Bound states of a network with one attractive vertex and four leads

The wires are AC, AF, BD, BE, CE of length 1; AB, CF, DE, DF of length 2. Half-infinite leads start at C, E (two of them) and F. A continuous ψ has the energy ∫ψ′² + Σαψ(vertex)², with α = −2 at F; α = 0 at A, B, C and E; α = 2 at D. Count the levels λ = −κ² below the continuum, and bound them.

Bounds on λ and κ are rounded outwards (lower ones down, upper ones up), and for the supersolution κ coth κℓ is rounded down and κ/sinh κℓ up. Percentages and factors come from the printed bounds, and are rounded up.

For given vertex values, named after the vertices, the least energy is approached with ψ linear on the wires and nearly constant on the leads:

5A²/2 + 5B²/2 + 5C²/2 + 4D² + 5E²/2 − AB − 2AC − 2AF − 2BD − 2BE − 2CE − CF − DE − DF
= (5/2)(A − B/5 − 2C/5 − 2F/5)² + (21/10)(C − 2B/21 − 10E/21 − 3F/7)² + (50/21)(B − 21D/50 − 23E/50 − 3F/25)² + (179/50)(D − 48E/179 − 31F/179)² + (226/179)(E − 65F/113)² − (152/113)F².

With one negative square, there is exactly one negative level.

Cutting every wire at its midpoint lowers all levels, and forcing ψ = 0 at a vertex's neighbours raises the lowest. Either way, each attractive vertex is left at the centre of a star, whose κ solves one equation.

vertex | cut star | pinned star
F | κ[1 + tanh(κ/2) + 2 tanh(κ)] = 2, κ ≤ 0.758 | unbound: Σ1/ℓ = 2 ≥ 2

So λ₁ ≥ −0.575. No pinned star binds, though the network does.

For given vertex values, the least energy plus κ²∫ψ² is a quadratic form. Its matrix Q has the diagonal α + κ×(leads) + Σκ coth κℓ and the off-diagonals −κ/sinh κℓ. At κ = 0.44, (κ coth κℓ, κ/sinh κℓ) is (1.063, 0.969) for ℓ = 1; (0.622, 0.441) for ℓ = 2. Rounded down and applied to (26, 11, 18, 9, 9, 50), Q gives

A: 2.748×26 − 0.441×11 − 0.969×(18 + 50) = 0.705
B: 2.748×11 − 0.441×26 − 0.969×(9 + 9) = 1.32
C: 3.188×18 − 0.969×(26 + 9) − 0.441×50 = 1.419
D: 4.307×9 − 0.969×11 − 0.441×(9 + 50) = 2.085
E: 3.628×9 − 0.969×(11 + 18) − 0.441×9 = 0.582
F: 0.747×50 − 0.969×26 − 0.441×(18 + 9) = 0.249

Such a positive vector with no negative row (a supersolution) makes Q positive semidefinite, so λ₁ ≥ −0.1936. In general Q has one negative pivot for each level below −κ². Take the pivots from A to F.

At κ = 0.429 they are 2.74, 2.67, 2.81, 3.94, 2.70, 0.0010, and at 0.428 the negative one is F's −0.0025, so −0.18405 ≤ λ₁ ≤ −0.18318.

Against that upper bound, κ² of the deepest cut star overstates the binding energy by at most a factor of 3.2, and the supersolution, with κ set just above the numerical ground state's, overstates it by at most 5.7%.

With R the inverse of the zero-energy form's matrix, changing one α by −1/Rᵥᵥ makes that form singular, and a level passes through zero.

vertex | α | Rᵥᵥ | the count becomes
A | 0 | 2/19 | 2 for α < −19/2
B | 0 | 10/19 | 2 for α < −19/10 ≈ −1.90
C | 0 | 43/152 | 2 for α < −152/43 ≈ −3.53
D | 2 | 39/152 | 2 for α < −74/39 ≈ −1.90
E | 0 | 83/152 | 2 for α < −152/83 ≈ −1.83
F | −2 | −113/152 | 0 for α ≥ −74/113 ≈ −0.655